Exactly solvable pieces for the spin-1/2 Heisenberg model on the square-kagome lattice with centred octagons, J = (1, 1, 1, 1)

Spins 1/2 sit on the infinite square-kagome lattice with centred octagons. Its 2D cell has seven sites (A, B1, B2, C1 to C4), and C2(0,1) is C2 shifted by (0,1) cells. Each cell's 20 bonds form four symmetry classes:
class 1, J₁ = 1: B1–C1, B1–C2, B1–C3, B1–C4, B2–C1, B2–C2(0,1), B2–C3(1,0), B2–C4(1,1) (making a connected net)
class 2, J₂ = 1: C1–C2(0,1), C1–C3, C2–C4, C3–C4(0,1) (making squares)
class 3, J₃ = 1: A–B1, A–B1(1,0), A–B2, A–B2(0,−1) (spokes, making a connected net)
class 4, J₄ = 1: A–C1, A–C2, A–C3(1,0), A–C4(1,0) (spokes, making four-arm stars)
H = Σ J Sᵢ·Sⱼ counts each bond once, with ħ = 1. Bound the ground-state energy per site, e.

Decimal bounds are rounded outwards (lower ones down, upper ones up). Gaps and percentages come from the printed numbers.

Let cₖ be the mean of ⟨S·S⟩ over class k. The classes have 8/7, 4/7, 4/7 and 4/7 bonds per site, so e = (8/7)c₁ + (4/7)c₂ + (4/7)c₃ + (4/7)c₄. An operator inequality on a small piece, averaged over its symmetry copies, constrains c₁, c₂, c₃ and c₄ in any state. Minimizing e under such constraints gives a lower bound. A piece's sites are numbered as listed, and a sum of spins shares its letter with its quantum number.

Single bonds allow −3/4 ≤ c₁, c₂, c₃, c₄ ≤ 1/4, so e ≥ −15/7, with the optimum c = (−3/4, −3/4, −3/4, −3/4).

Stars.
(a) On the five-arm star {C1, A, B1, B2, C3, C2(0,1)}, K = S₂+…+S₆ and T = S₁+K give S₁·K = (1/2)T(T+1) − (1/2)K(K+1) − 3/8, with minimum −7/4 at (K, T) = (5/2, 2) (next −5/4 at (3/2, 1), then −3/4 at (1/2, 0)). Its bonds 1–3, 1–4 (class 1), 1–5, 1–6 (class 2) and 1–2 (class 4) give 2c₁ + 2c₂ + c₄ ≥ −7/4, which the last optimum's −15/4 violates.
(b) On the six-arm star {B1, A, C1, C2, C3, C4, A(−1,0)}, K = S₂+…+S₇ and T = S₁+K give S₁·K = (1/2)T(T+1) − (1/2)K(K+1) − 3/8, with minimum −2 at (K, T) = (3, 5/2) (next −3/2 at (2, 3/2), then −1 at (1, 1/2)). Its bonds 1–3, 1–4, 1–5, 1–6 (class 1) and 1–2, 1–7 (class 3) give 4c₁ + 2c₃ ≥ −2, which the last optimum's −9/2 violates.
(c) On the eight-arm star {A, B1, B2, C1, C2, B1(1,0), B2(0,−1), C3(1,0), C4(1,0)}, K = S₂+…+S₉ and T = S₁+K give S₁·K = (1/2)T(T+1) − (1/2)K(K+1) − 3/8, with minimum −5/2 at (K, T) = (4, 7/2) (next −2 at (3, 5/2), then −3/2 at (2, 3/2)). Its bonds 1–2, 1–3, 1–6, 1–7 (class 3) and 1–4, 1–5, 1–8, 1–9 (class 4) give 4c₃ + 4c₄ ≥ −5/2, which the last optimum's −6 violates.
By (a), (b) and (c), e = (2/7)(2c₁ + 2c₂ + c₄) + (1/7)(4c₁ + 2c₃) + (1/14)(4c₃ + 4c₄) ≥ −1/2 − 2/7 − 5/28 = −27/28, now at c = (−3/8, −5/16, −1/4, −3/8).

Simplices.
(d) On the triangle {B1, C1, C3}, T = S₁+S₂+S₃ gives S₁·S₂ + S₁·S₃ + S₂·S₃ = (1/2)T(T+1) − 9/8, with minimum −3/4 at T = 1/2 (next 3/4 at 3/2). Its bonds 1–2, 1–3 (class 1) and 2–3 (class 2) give 2c₁ + c₂ ≥ −3/4, which the last optimum's −17/16 violates.
By (c) and (d), e = (1/7)(4c₃ + 4c₄) + (4/7)(2c₁ + c₂) ≥ −5/14 − 3/7 = −11/14, now at c = (−1/8, −1/2, −3/8, −1/4).

Complete multipartite pieces gain nothing, as c = (−1/8, −1/2, −3/8, −1/4) still satisfies all 4 inequalities kept for these pieces, which aren't listed here.

Pieces with weighted inner bonds.
(e) On the bow tie {C1, B1, C3, B2, C2(0,1)}, K = S₂+S₃, L = S₄+S₅, M = K+L and T = S₁+M give 2S₁·M + S₄·S₅ + S₂·S₃ = T(T+1) − M(M+1) + (1/2)L(L+1) + (1/2)K(K+1) − 9/4, with minimum −5/2 at (K, L, M, T) = (0, 1, 1, 1/2) and (1, 1, 2, 3/2) (next −3/2 at (0, 0, 0, 1/2) and (1, 1, 1, 1/2)), up to swapping like groups of sites. Its bonds 1–2, 1–4, 2–3, 4–5 (class 1) and 1–3, 1–5 (class 2), counted with their weights, give 6c₁ + 4c₂ ≥ −5/2, which the last optimum's −11/4 violates.
(f) On the four-triangle windmill {A, B1, C1, B2, C3(1,0), C2, B2(0,−1), B1(1,0), C4(1,0)}, K = S₂+S₃, L = S₄+S₅, M = S₆+S₇, N = S₈+S₉, P = K+L+M+N and T = S₁+P give 2S₁·P + S₈·S₉ + S₆·S₇ + S₄·S₅ + S₂·S₃ = T(T+1) − P(P+1) + (1/2)N(N+1) + (1/2)M(M+1) + (1/2)L(L+1) + (1/2)K(K+1) − 15/4, with minimum −4 at (K, L, M, N, P, T) = (0, 0, 0, 1, 1, 1/2), (0, 0, 1, 1, 2, 3/2), (0, 1, 1, 1, 3, 5/2) and (1, 1, 1, 1, 4, 7/2) (next −3), up to swapping like groups of sites. Its four class-1, four class-3 and four class-4 bonds, counted with their weights, give 4c₁ + 8c₃ + 8c₄ ≥ −4, which the last optimum's −11/2 violates.
By (e) and (f), e = (1/7)(6c₁ + 4c₂) + (1/14)(4c₁ + 8c₃ + 8c₄) ≥ −5/14 − 2/7 = −9/14, now at c = (−1/12, −1/2, −3/8, −1/12).

Trial states give upper bounds.
Point the spins in a plane, with A at 0°, B1 at 105°, B2 at 105°, C1 at 230°, C2 at 180°, C3 at 25°, C4 at 335°, and turn them by 155° and 205° per cell along the two axes. Then c₁ = (1/16)cos 75° + (1/16)cos 80° + (1/16)cos 125° + (1/16)cos 130°, c₂ = (1/4)cos 155°, c₃ = (1/8)cos 100° + (1/8)cos 105° and c₄ = (1/8)cos 130° + (1/8)cos 180°, so e ≤ −0.3336.
Put B1, B2, C2 and C3 down and A, C1 and C4 up in every cell. Then 4 of 8, 4 of 4, 4 of 4 and 2 of 4 bonds are antiparallel, so c = (0, −1/4, −1/4, 0) and e ≤ −2/7 < −0.2857.
On each antiparallel bond, with i up and j down, now apply exp(−2iθ SˣᵢSʸⱼ), and write s = sin θ, u = cos θ. These gates commute, and a partner of spin S shortens a site's mean spin by u^(2S). Summing 2S over a site's partners gives m = 6 (A), 4 (B1, B2, C1, C4) and 3 (C2, C3). With g = uᵐ⁻¹, a gated bond's ⟨S·S⟩ is multiplied by gᵢgⱼ + s(gᵢ + gⱼ), and any other's by u^(2S) for each partner that its ends don't share:
  c₁ = (1/8)u³ − (1/8)u⁶ − (1/4)su³
  c₂ = −(1/4)u⁵ − (1/4)su² − (1/4)su³
  c₃ = −(1/4)u⁸ − (1/4)su³ − (1/4)su⁵
  c₄ = (1/8)u⁶ − (1/8)u⁷ − (1/8)su² − (1/8)su⁵
At s = 0.31, c ≈ (−0.0515, −0.3308, −0.2937, −0.0606) and e ≤ −0.4503.
Or isolate the braced squares {B1, C2, A, C4} and {A(0,1), C1(0,1), B1(0,1), B2(0,1)}, the bond {B2, C3(1,0)} and the square {C1, C4(0,1), C3, C2(0,1)}, repeated by (1,1) and (1,−1). Rotation-averaged ground states make all other bonds vanish. On {B1, C2, A, C4}, K = S₃+S₄ and T = S₁+S₂+K give S₁·S₂ + S₁·K + S₂·K = (1/2)T(T+1) − (1/2)K(K+1) − 3/4, with minimum −7/4 at (K, T) = (1, 0). On {C1, C4(0,1), C3, C2(0,1)}, K = S₁+S₂, L = S₃+S₄ and T = K+L give K·L = (1/2)T(T+1) − (1/2)L(L+1) − (1/2)K(K+1), with minimum −2 at (K, L, T) = (1, 1, 0). So e ≤ (−2 × 7/4 − 3/4 − 2)/14 = −25/56 < −0.4464.

Each row keeps the pieces above it, except in the last column. Gaps run from the exact fractions above to the −0.4503 of the gated state, relative to its magnitude.
pieces added | inequalities kept for these pieces (the strongest for each left side) | e ≥ | gap | e ≥ from these and single bonds
single bonds | 8 | −2.1429 | 376% | −2.1429
stars | 24 | −0.9643 | 114% | −0.9643
simplices | 2 | −0.7858 | 74% | −0.8572
complete multipartite pieces | 4 | −0.7858 | 74% | −1.4286
pieces with weighted inner bonds | 98 | −0.6429 | 43% | −0.6429
The last column also rests on:
  c₁ + c₃ + c₄ ≥ −3/4, from equal weights on the triangle {A, B2, C1}
  2c₁ + 2c₄ ≥ −2, from equal weights on the square {A, B1, C1, C2} (opposite corners first)
  2c₁ + 2c₃ ≥ −2, from equal weights on the square {A, C1, B1, B2} (opposite corners first)
  4c₂ ≥ −2, from equal weights on the square {C1, C4(0,1), C3, C2(0,1)} (opposite corners first)
  for simplices, e = (2/7)c₂ + (2/7)(2c₁ + c₂) + (4/7)(c₁ + c₃ + c₄) ≥ −3/14 − 3/14 − 3/7 = −6/7
  for complete multipartite pieces, e = (2/7)(2c₁ + 2c₄) + (2/7)(2c₁ + 2c₃) + (1/7)(4c₂) ≥ −4/7 − 4/7 − 2/7 = −10/7
Of the inequalities kept in all rows together, 118 aren't printed above, as no bound in the table needs them.

So −0.6429 ≤ e ≤ −0.4503. The gated state leaves slack 0.8678 in (e) and 0.9596 in (f). Multiplied by 1/7 and 1/14, that is 64% and 36% of the gap of 0.1926. With e ≤ −0.4503, single bonds and the lettered inequalities force c₁ ≥ −0.500.

Varying J₃ alone also uses:
  4c₃ ≥ −3/2, from equal weights on the four-arm star {A, B1, B2, B1(1,0), B2(0,−1)}
  4c₄ ≥ −3/2, from equal weights on the four-arm star {A, C1, C2, C3(1,0), C4(1,0)}
  8c₁ + 2c₂ ≥ −5/2, from weights 2 (1–2, 1–3, 1–4, 1–5) and 1 (2–3, 4–5) on the bow tie {B1, C1, C3, C2, C4}
  6c₁ + 4c₂ + 2c₄ ≥ −3, from weights 2 (1–2, 1–3, 1–4, 1–5, 1–6) and 1 (3–4, 5–6) on the 6-site piece {C1, A, B1, C3, B2, C2(0,1)}
The bound is then a broken line:
J₃ | optimal c | e ≥
0 to 6/11 | (−11/40, −3/20, 1/80, −3/8) | −43/70 + (1/140)J₃
6/11 to 1 | (−1/4, −1/4, −1/8, −1/4) | −4/7 − (1/14)J₃
1 to 2 | (−1/12, −1/2, −3/8, −1/12) | −3/7 − (3/14)J₃